Ground state of a quantum graph with one independent loop and six Dirichlet ends

The wires are AB, AC, BD, BE, DF, DG, FH, HI, HK, IJ, JK, AO, FO, HO, IO, JO, KO of length 1. On each, the Hamiltonian is −d²/dx². At an end marked O, ψ = 0. At the vertices A to K, ψ is continuous and its outgoing slopes add up to zero. Bound the lowest level λ₁.

Bounds are rounded outwards (lower ones down, upper ones up), and the tabulated energies are rounded up. Gaps come from the printed bounds.

The total length is 17, and cutting AC, BE or DG would isolate a part from O, so rearrangement onto an interval with one free end gives λ₁ ≥ π²/1156 ≥ 0.00853.

The torsion function w solves −w″ = 1. Its vertex values, named after the vertices, obey Σ(own − neighbour's)/ℓ = Σℓ/2, summed over a vertex's wires, of lengths ℓ:

6A − 2B − 2C = 3
−2A + 6B − 2D − 2E = 3
−2A + 2C = 1
−2B + 6D − 2F − 2G = 3
−2B + 2E = 1
−2D + 6F − 2H = 3
−2D + 2G = 1
−F + 4H − I − K = 2
−2H + 6I − 2J = 3
−2I + 6J − 2K = 3
−2H − 2J + 6K = 3

So (A, B, C, D, E, F, G, H, I, J, K) = (127, 186, 144, 177, 203, 100, 194, 72, 60, 57, 60)/34.

wire | ℓ | w, with x from the first end | maximum | ∫w | ∫w²
AB | 1 | 127/34 + 38x/17 − x²/2 | 93/17 at B | 4.686 | 22.21
AC | 1 | 127/34 + x − x²/2 | 72/17 at C | 4.069 | 16.58
BD | 1 | 93/17 + 4x/17 − x²/2 | 5.498 at x = 4/17 | 5.422 | 29.40
BE | 1 | 93/17 + x − x²/2 | 203/34 at E | 5.804 | 33.71
DF | 1 | 177/34 − 30x/17 − x²/2 | 177/34 at D | 4.157 | 17.71
DG | 1 | 177/34 + x − x²/2 | 97/17 at G | 5.539 | 30.71
FH | 1 | 50/17 − 11x/34 − x²/2 | 50/17 at F | 2.613 | 6.88
HI | 1 | 36/17 + 5x/34 − x²/2 | 2.128 at x = 5/34 | 2.025 | 4.11
HK | 1 | 36/17 + 5x/34 − x²/2 | 2.128 at x = 5/34 | 2.025 | 4.11
IJ | 1 | 30/17 + 7x/17 − x²/2 | 1.849 at x = 7/17 | 1.804 | 3.26
JK | 1 | 57/34 + 10x/17 − x²/2 | 1.849 at x = 10/17 | 1.804 | 3.26
AO | 1 | 127/34 − 55x/17 − x²/2 | 127/34 at A | 1.951 | 4.97
FO | 1 | 50/17 − 83x/34 − x²/2 | 50/17 at F | 1.554 | 3.14
HO | 1 | 36/17 − 55x/34 − x²/2 | 36/17 at H | 1.142 | 1.68
IO | 1 | 30/17 − 43x/34 − x²/2 | 30/17 at I | 0.966 | 1.19
JO | 1 | 57/34 − 20x/17 − x²/2 | 57/34 at J | 0.922 | 1.08
KO | 1 | 30/17 − 43x/34 − x²/2 | 30/17 at K | 0.966 | 1.19

For a positive function, the least value of −w″/w is a lower bound (Barta), so λ₁ ≥ 1/max w ≥ 0.1674. As a trial state, w gives λ₁ ≤ ∫w/∫w² ≈ 47.45/185.2, at most 0.2563.

Grounding one more vertex (ψ = 0 there) gives a lowest level of at most λ₂. The new torsion function peaks at 4.049 for A, 75/32 for B, 4.881 for C, 5/2 for D, 3.760 for E, 9/2 for F, 4.030 for G, 11/2 for H, 5.832 for I, 153/26 for J and 5.832 for K. With B grounded it has A = 1, C = 3/2, D = 59/32, E = 1/2, F = 27/16, G = 75/32, H = 55/32, I = 51/32, J = 25/16, K = 51/32 and peaks at G, so Barta gives λ₂ ≥ 0.426.

With more digits, the energy of w is 47.446/185.19 ≈ 0.2562, and its variance is 17/185.19 − 0.2562² ≈ 0.02616. Temple's bound is 0.2562 − 0.02616/(0.426 − 0.2562), so λ₁ ≥ 0.1021, no better than Barta's 0.1674. Each further step solves −v″ = w and replaces w by v. The table gives its energy and variance, and Temple's bound both with λ₂ ≥ 0.426 and with λ₂ ≥ 0.686, which an exact count of levels proves.

step | upper | variance | lower, with 0.426 | with 0.686 | smaller gap/upper | time so far
1 | 0.25621 | 0.02616 | 0.1021 | 0.1953 | 24% | <1 ms
2 | 0.22643 | 0.001583 | 0.2184 | 0.2229 | 1.6% | 2 ms
3 | 0.223625 | 0.000147 | 0.22289 | 0.22330 | 0.15% | 5 ms
4 | 0.2233572 | 1.42×10⁻⁵ | 0.223287 | 0.223326 | 0.014% | 7 ms